One qubit and two modes with anisotropic and rotating-wave coupling

With Pauli matrices X, Y, Z and untruncated oscillators a and b, in units of a's quantum,
H = 0.25Z + a†a + 0.5b†b + [(0.4X + 0.2iY)a† + h.c.] + [(0.5X − 0.5iY)b† + h.c.].
Bound the ground energy E from below, by sums of squares and by constraints on the ground state's moments.

Bounds are rounded outwards (lower ones down, upper ones up). Gaps and percentages come from the printed numbers, unless stated otherwise.

H is real and commutes with Z(−1)^(a†a + b†b). A Ritz state with up to 10 quanta gives E ≤ −0.8740013, which is S ≈ 0.624 below the uncoupled level at −0.250. Dropping the squares A†A with A = 0.4X + 0.2iY + a and 0.5A†A with A = X − iY + b leaves −1.2 − 0.59Z, so E ≥ −1.7900, a gap of 1.5 S.

Any other squares A†A may be dropped too, if what remains acts on the qubit alone. Letting A combine a, a†, b, b† and qubit operators of the same symmetry gives −1.2908, closing 54% of that gap. Further terms in A, the best pair first:
Zb and Zb†: −0.9067, 96% closed (in their place, the pair with Za would reach about −1.1878).

Rounded, such a certificate is H = R + Σ Qᵢⱼvᵢ†vⱼ, with Q positive semidefinite and given by its lower triangle:
v = (X, iY, a, a†, b, b†, Zb, Zb†),
Q = [0.454; −0.043, 0.259; 0.324, 0.143, 0.976; 0.076, −0.057, 0, 0.024; 0.096, −0.043, −0.014, 0.025, 0.031; 0.123, 0.047, −0.025, 0.014, 0.033, 0.086; −0.251, 0.218, −0.014, −0.082, −0.082, −0.031, 0.291; 0.159, 0.063, 0.082, 0.014, 0.031, 0.082, −0.033, 0.092].
Expanding reproduces H's terms with oscillators, for example:
Xa: 0.324 + 0.076 = 0.4
iYa: −0.143 − 0.057 = −0.2
Xb: 0.096 + 0.123 + 0.218 + 0.063 = 0.5
iYb: 0.251 + 0.159 + 0.043 + 0.047 = 0.5
a†a: 0.976 + 0.024 = 1
b†b: 0.031 + 0.086 + 0.291 + 0.092 = 0.5
ab: −0.025 + 0.025 = 0
b†a: −0.014 + 0.014 = 0
b²: 0.033 − 0.033 = 0
Zab: 0.082 − 0.082 = 0
What remains is R = −0.915, so E ≥ −0.915. This short version closes 96% of the first gap.

Allowing every A that is linear in the oscillators is the same as minimizing ⟨H⟩ over moments of degree 2 with all ⟨A†A⟩ ≥ 0, and gives −0.9066. An eigenstate also has ⟨[H, O]⟩ = 0, which that optimum violates. Of the most violated cases, these four gain most, with shares from unrounded bounds:
[H, Xa] = −0.4 + 0.2Z − Xa + 0.5iYa − 0.4(Za² − Za†a) + Zab − Zb†a has the mean 0.13. Imposed alone, it closes 17% of what is left.
[H, iYa] = 0.2 − 0.4Z + 0.5Xa − iYa − 0.8(Za² + Za†a) − Zab − Zb†a has the mean −0.13. Imposed alone, it closes 9.4% of what is left.
[H, Xb] = −0.5 − 0.5Z − 0.5Xb + 0.5iYb − 0.4(Zab − Za†b) + Zb² − Zb†b has the mean 0.13. Imposed alone, it closes 7.3% of what is left.
[H, iYb] = −0.5 − 0.5Z + 0.5Xb − 0.5iYb − 0.8(Zab + Za†b) − Zb² − Zb†b has the mean −0.076. Imposed alone, it closes 1.6% of what is left.
A ground state has ⟨O†[H, O]⟩ ≥ 0 as well, since O cannot lower its energy. The cases that limit the fourth moments are
O = a²: ⟨0.8Xa†²a + 0.4iYa†²a + 2a†²a²⟩ ≤ 0.
O = ab: ⟨0.5Xa†b†a − 0.5iYa†b†a + 0.4Xa†b†b + 0.2iYa†b†b + 1.5a†b†ab⟩ ≤ 0.
O = b²: ⟨Xb†²b − iYb†²b + b†²b²⟩ ≤ 0.

In the table O runs over the products whose commutator fits the degree, and ⟨Oᵢ†[H, Oⱼ]⟩ is a positive matrix.
constraints | moments | lower bound | gap/S | time
degree 2: squares | 17 | −0.9066 | 0.052 | 9 ms
and [H, O] | 17 | −0.8920 | 0.029 | 9 ms
and O†[H, O] | 17 | −0.8920 | 0.029 | 10 ms
degree 4: squares alone | 75 | −0.9066 | 0.052 | 30 ms
and O†[H, O] for O = a², ab, b² | 75 | −0.87496 | 0.0015 | 30 ms
and [H, O] | 75 | −0.87435 | 5.6e-4 | 30 ms
and O†[H, O] | 75 | −0.8740034 | 3.4e-6 | 70 ms
Squares of degree 4 alone gain nothing, as their quartic terms cannot cancel. The solver's residuals are bounded with the ground state's ‖aᵏψ‖ ≤ 0.6ᵏ and ‖bᵏψ‖ ≤ 2ᵏ, which follow from taking those powers for O. Maximizing ⟨H⟩ under the last row's constraints gives E ≤ −0.849 with no trial state.

With ⟨H⟩ held below the Ritz bound, the sixth row encloses these moments of the equal mixture of ground states:
moment | first row's optimum (uncertified) | proved
⟨Z⟩ | −0.038 | [−0.051, −0.048]
⟨Xa⟩ | −0.323 | [−0.272, −0.269]
⟨iYa⟩ | 0.115 | [0.098, 0.101]
⟨Xb⟩ | −0.692 | [−0.591, −0.582]
⟨iYb⟩ | −0.414 | [−0.433, −0.424]
⟨a²⟩ | 0.106 | [0.087, 0.089]
⟨a†a⟩ | 0.128 | [0.100, 0.103]
⟨b†b⟩ | 0.771 | [0.60, 0.63]